Four electrons in a lattice of four wells, in one dimension

Four electrons (ħ = m = 1) move in the continuum between hard walls at x = ±8, in the potential v(x) = cos(πx/2). They have the softened Coulomb repulsion w(r) = 1/√(r² + 0.0625). E is the lowest singlet, and E′ the lowest triplet.

Bounds, including those on w, one-electron levels and Onsager's cost, are rounded outwards (lower ones down, upper ones up). Gaps come from the printed numbers.

The lowest one-electron levels are:
orbital | free wavenumber | energy to first order in v | certified at least
1 | (1/16)π | 0.019 + 0 | −0.323
2 | (1/8)π | 0.077 + 0 | −0.304
3 | (3/16)π | 0.173 + 0 | −0.284
4 | (1/4)π | 0.308 − 0.500 | −0.275
Dropping w gives E ≥ −2 × 0.323 − 2 × 0.304 = −1.254, and w ≥ w(16) ≥ 0.062 for each of six pairs raises that to −0.882.

Onsager: w is positive definite, so the four electrons with countercharges 0.5, 0.5, 0.5 and 0.5 at −6, −2, 2 and 6 have energy ≥ 0, self-terms included. In place of their repulsion, v gains 0.5w(|x + 6|) + 0.5w(|x + 2|) + 0.5w(|x − 2|) + 0.5w(|x − 6|), at a cost of ½(4 + 0.5² + 0.5² + 0.5² + 0.5²)w(0) + 0.75w(4) + 0.5w(8) + 0.25w(12) ≤ 10.271. The new levels give E ≥ 2 × 0.951 + 2 × 0.965 − 10.271 = −6.439, worse than dropping w.

A preliminary trial state gives E ≤ −0.04. Bazley's inequality w ≥ P[P(w + c)⁻¹P]⁻¹P − c holds for any projection P and shift c > 0. If P keeps the orbital products with energy under the cutoff −0.04 + 6c, all others stay at or above −0.04, and a finite matrix gives the bound. Projected singly, the pairs in the orbitals (1,1,2,2), even or odd under exchange, would trade means for harmonic means:
pair | number | ⟨w⟩ | 1/⟨1/(w + 0.1)⟩ − 0.1
(1,1) even | 1 | 0.818 | 0.343
(1,2) odd | 3 | 0.610 − 0.418 ≈ 0.192 | 0.170
(1,2) even | 1 | 0.610 + 0.418 ≈ 1.028 | 0.434
(2,2) even | 1 | 0.601 | 0.232
First order is about −1.254 + 0.818 + 3 × 0.192 + 1.028 + 0.601 ≈ 1.769. The cutoff 0.56 keeps 100 singlets and gives −0.055. The best trial state's main configurations in the first eight orbitals have these uncertified weights.
orbitals | energy | in that matrix's lowest state | in the best trial state
(1,2,3,4) | −0.323 − 0.304 − 0.284 − 0.275 = −1.186 | 0.1838 | 0.1834
(1,1,2,2) | −2 × 0.323 − 2 × 0.304 = −1.254 | 0.1768 | 0.1724
(3,3,4,4) | −2 × 0.284 − 2 × 0.275 = −1.118 | 0.1297 | 0.1332
(1,1,3,3) | −2 × 0.323 − 2 × 0.284 = −1.214 | 0.1292 | 0.1301
(2,2,4,4) | −2 × 0.304 − 2 × 0.275 = −1.158 | 0.1137 | 0.1168
(1,2,2,3) | −0.323 − 2 × 0.304 − 0.284 = −1.215 | 0.1029 | 0.0999
(1,3,4,4) | −0.323 − 0.284 − 2 × 0.275 = −1.157 | 0.0904 | 0.0898
all others | – | 0.0735 | 0.0744

Rayleigh–Ritz gives upper bounds, and gaps are relative to w's effect, 1.20.
c | cutoff | states | lower | upper | gap | time
0.1 | 0.56 | 100 | −0.0541 | −0.0495 | 0.38% | 80 ms
0.3 | 1.76 | 293 | −0.05152 | −0.05103 | 0.041% | 0.16 s
0.7 | 4.16 | 1143 | −0.05127 | −0.05115 | 0.010% | 1.2 s
So −0.05127 ≤ E ≤ −0.05115. The trial state has ⟨Σw⟩ ≈ 1.13 and largest natural occupations 1.066, 1.039, 0.961, 0.934.

The same method encloses the other states.
state | bound without w | main orbitals and weight | lower | upper | minus E
lowest triplet | −1.234 | (1,1,2,3), 27% | −0.05098 | −0.05086 | [0.00017, 0.00041]
lowest quintet | −1.186 | (1,2,3,4), 99% | −0.050193 | −0.050133 | [0.000957, 0.001137]
The ratio of the quintet's excitation energy to the triplet's lies in [2.3, 6.7].

Other repulsions give:
w | E | E′ − E (≥ 0 by Lieb–Mattis)
0.1/√(r² + 0.0625) | [−1.08329, −1.08287] | [0.00321, 0.00412]
0.25/√(r² + 0.0625) | [−0.90505, −0.90455] | [0.00119, 0.00207]
0.5/√(r² + 0.0625) | [−0.61797, −0.61763] | [0.00045, 0.00109]
1.5/√(r² + 0.0625) | [0.51034, 0.51053] | [0, 0.00034]